A particle in a wavy disc with the harmonics 1, 2 and 6

A hard wall follows (1.25ρ cos t, ρ sin t), with ρ = 1 + 0.2 cos t − 0.15 cos 2t − 0.02 cos 6t. Bound the lowest eigenvalue λ of the continuum −∇² inside.

Bounds, including those on the sums u and v, are rounded outwards (lower ones down, upper ones up). Percentages come from the printed bounds.

The area is 1.2893125π, so Faber–Krahn gives λ ≥ 4.485. In polar coordinates, these two sums solve −∇²ψ = k²ψ exactly, for k = 2.09 and 2.16:

u = J₀(2.09r) + 0.46 J₁(2.09r) cos θ − 0.08 J₂(2.09r) cos 2θ + 0.18 J₃(2.09r) cos 3θ − 0.28 J₄(2.09r) cos 4θ + 0.77 J₅(2.09r) cos 5θ − 5.7 J₆(2.09r) cos 6θ
v = J₀(2.16r) + 0.56 J₁(2.16r) cos θ − 0.15 J₂(2.16r) cos 2θ + 0.26 J₃(2.16r) cos 3θ − 0.5 J₄(2.16r) cos 4θ + 1.1 J₅(2.16r) cos 5θ − 5.6 J₆(2.16r) cos 6θ

Along the part of the wall that symmetry doesn't repeat, with each term rounded to three decimals and left out if that gives zero:

t | r, θ | u on the wall | v on the wall
0° | 1.288, 0.0° | −0.138 + 0.204 − 0.037 + 0.045 − 0.026 + 0.021 − 0.036 = 0.033 | −0.177 + 0.233 − 0.071 + 0.070 − 0.052 + 0.034 − 0.042 = −0.005
15° | 1.313, 12.1° | −0.162 + 0.192 − 0.035 + 0.038 − 0.019 + 0.011 − 0.012 = 0.013 | −0.200 + 0.218 − 0.066 + 0.059 − 0.037 + 0.018 − 0.014 = −0.022
30° | 1.333, 24.8° | −0.180 + 0.173 − 0.025 + 0.013 + 0.005 − 0.014 + 0.037 = 0.009 | −0.217 + 0.194 − 0.047 + 0.020 + 0.009 − 0.022 + 0.044 = −0.019
45° | 1.292, 38.7° | −0.143 + 0.159 − 0.008 − 0.020 + 0.024 − 0.021 + 0.023 = 0.014 | −0.181 + 0.181 − 0.016 − 0.031 + 0.048 − 0.034 + 0.027 = −0.006
60° | 1.234, 54.2° | −0.086 + 0.128 + 0.012 − 0.040 + 0.018 − 0.023 = 0.009 | −0.127 + 0.148 + 0.022 − 0.061 + 0.036 − 0.028 = −0.010
75° | 1.204, 71.5° | −0.056 + 0.072 + 0.029 − 0.033 − 0.006 + 0.015 − 0.009 = 0.012 | −0.097 + 0.084 + 0.055 − 0.050 − 0.012 + 0.026 − 0.011 = −0.005
90° | 1.170, 90.0° | −0.021 + 0.035 − 0.019 + 0.021 = 0.016 | −0.062 + 0.067 − 0.038 + 0.025 = −0.008
105° | 1.098, 108.5° | 0.058 − 0.079 + 0.026 + 0.027 − 0.004 − 0.010 − 0.005 = 0.013 | 0.017 − 0.094 + 0.051 + 0.041 − 0.008 − 0.017 − 0.006 = −0.016
120° | 1.020, 125.8° | 0.149 − 0.152 + 0.010 + 0.026 + 0.010 − 0.008 = 0.035 | 0.109 − 0.182 + 0.019 + 0.040 + 0.019 − 0.010 = −0.005
135° | 0.972, 141.3° | 0.206 − 0.206 − 0.006 + 0.011 + 0.009 + 0.006 + 0.005 = 0.025 | 0.167 − 0.249 − 0.012 + 0.017 + 0.018 + 0.009 + 0.005 = −0.045
150° | 0.920, 155.2° | 0.268 − 0.242 − 0.017 − 0.006 + 0.001 + 0.003 + 0.005 = 0.012 | 0.231 − 0.294 − 0.034 − 0.009 + 0.003 + 0.004 + 0.006 = −0.093
165° | 0.836, 167.9° | 0.371 − 0.261 − 0.021 − 0.013 − 0.004 − 0.001 − 0.001 = 0.070 | 0.337 − 0.318 − 0.042 − 0.021 − 0.008 − 0.002 − 0.001 = −0.055
180° | 0.787, 180.0° | 0.429 − 0.264 − 0.021 − 0.014 − 0.005 − 0.002 − 0.002 = 0.121 | 0.397 − 0.324 − 0.042 − 0.022 − 0.009 − 0.004 − 0.003 = −0.007

A fine grid with a bound on the second derivative proves u ≥ 0.0080 and v ≤ −0.0024 on the whole wall. As v(0) = 1, a nodal domain of v lies inside, so λ ≤ 2.16² = 4.6656. If u were negative somewhere inside, that nodal domain would have the level 2.09², and so by Faber–Krahn an area of at least 1.323π. The area 1.2893125π is too small. So u is positive, and by Barta λ ≥ 2.09² = 4.3681, which falls short of the first bound. Linear programs for the coefficients, which must leave a margin for the gaps in the grid, give:

highest order | lower | upper | gap/upper | time
0 | 3.24 | 9.33 | 65% | 0.2 s
1 | 4.21 | 5.10 | 17% | 0.3 s
2 | 4.28 | 4.95 | 14% | 0.2 s
4 | 4.32 | 4.74 | 8.9% | 0.4 s
7 | 4.42 | 4.64 | 4.7% | 0.5 s
11 | 4.488 | 4.572 | 1.8% | 0.8 s
17 | 4.510 | 4.550 | 0.88% | 1.2 s

The best lower bound, 4.510, beats Faber–Krahn by 0.56%.